Casimir bounds for Ni₄Cu as a square pyramid

Sites 1, 2, 3, 4 are Ni²⁺ (s = 1); site 5 is Cu²⁺ (s = 1/2). H = Σ J Sᵢ·Sⱼ over 8 bonds (model values, cm⁻¹):
J = 40 on 1–5, 2–5, 3–5, 4–5
J = 20 on 1–2, 1–4, 2–3, 3–4
Bound E₀, the lowest of its 162 energies, by splitting H into solvable pieces.

Bounds are rounded outwards (lower ones down, upper ones up). Gaps come from the printed bounds.

If H is a sum of pieces, E₀ is at least the sum of their lowest eigenvalues. S(A) sums the spins on the sites A, so S(A)² = Σ s(s+1) + 2Σ Sᵢ·Sⱼ. Two such spins of sizes a and b, coupled to c (written a ⊗ b → c), have S(A)·S(B) = [c(c+1) − a(a+1) − b(b+1)]/2. Images are under the 8 symmetries generated by (2 4) and (1 2)(3 4).

Minimizing each bond, E₀ ≥ −4×20×1×(1 + 1) − 4×40×(1/2)×(1 + 1) = −320. That would need S₁·S(2,4,5) = −2×2 − 1 = −5, below its minimum −3.5.

A star is a site with some of its neighbours. A linear program shares the couplings among stars:
  30 S₅·S(1,2,3,4) ≥ −30×(1/2)×(4 + 1) = −75
  10 S₁·S(2,4,5) ≥ −10×1×(5/2 + 1) = −35; likewise S₂·S(1,3,5), S₃·S(2,4,5) and S₄·S(1,3,5)
Pairs in several pieces get their full J: 2×10 = 20 on 1–2; 30 + 10 = 40 on 1–5 (and pairs equivalent by symmetry). So E₀ ≥ −75 − 4×35 = −215. No weights do better: ⟨Sᵢ·Sⱼ⟩ = −1.4375 on 1–2, 1–4, 2–3, 3–4; −0.625 on 1–5, 2–5, 3–5, 4–5 obeys all such inequalities at this energy. But it makes S(1,2,5)² = 4.75 + 2×(−1.4375 − 2×0.625) = −0.625, below its minimum 0.75.

Adding triangles:
  10 S(1,2,5)² ≥ 10×(1/2)×(3/2) = 7.5; likewise S(1,4,5)², S(2,3,5)² and S(3,4,5)²
Pairs in several pieces get their full J: 2×20 = 40 on 1–5 (and pairs equivalent by symmetry). Subtract the squares' s(s+1) terms, 80×2 + 40×0.75 = 190. So E₀ ≥ 4×7.5 − 190 = −160. Bicliques such as S(1,3)·S(2,4,5) gain nothing.

S(A)², S(B)² and S(A)·S(B) commute, so mixed pieces are solvable too, bonded or not:
  10 S(1,3)·S(2,5) + 10 S(2,5)² is least at 2 ⊗ 3/2 → 1/2: 10×(−4.5) + 10×3.75 = −7.5 [4 images]
Pairs in several pieces get their full J: 2×10 = 20 on 1–2; 20 + 2×10 = 40 on 1–5 (and pairs equivalent by symmetry). Subtract the squares' s(s+1) terms, 40×2 + 40×0.75 = 110. So E₀ ≥ −4×7.5 − 110 = −140.

Any state's mean energy bounds E₀ from above. A collinear state with 2, 4 down frustrates 1–5, 3–5 and gives −6×20 + 2×20 = −80. In a coupled state Sᵢ acts as gᵢS(A) (projection theorem), with g = 1 at first. Joining A to B adds the energy K times the product S(A)·S(B), where K = Σ J gᵢgⱼ over the bonds between them:
  Align S(1,3) to 2: g = 1/2.
  Align S(2,4) to 2: g = 1/2.
  S(1,3) with S(2,4), 2 ⊗ 2 → 1: product (2 − 6 − 6)/2 = −5, K = 4×20×(1/2)×(1/2) = 20, energy −100; g scales by 1/2 and 1/2.
  S(1,2,3,4) with S₅, 1 ⊗ 1/2 → 1/2: product (0.75 − 2 − 0.75)/2 = −1, K = 4×40×(1/4) = 40, energy −40.
So E₀ ≤ −100 − 40 = −140, with S = 1/2.

method | certified E₀ | relative gap to −140.00
8 bonds | ≥ −320.00 | 129%
+ 27 stars | ≥ −215.00 | 54%
+ 4 triangles | ≥ −160.00 | 14%
+ 7 bicliques | ≥ −160.00 | 14%
4 pieces as above | ≥ −140.00 | 0
SDP, ⟨O†O⟩ ≥ 0 for O linear in the spins (3 moments, <0.1 s) | ≥ −190.01 | 36%
SDP, O quadratic (13 moments, <0.1 s) | ≥ −141.49 | 1.1%
collinear | ≤ −80.00 | 43%
coupled | ≤ −140.00 | 0

The bounds meet: E₀ = −140 cm⁻¹ exactly, and the coupled state minimizes every piece of the last split at once.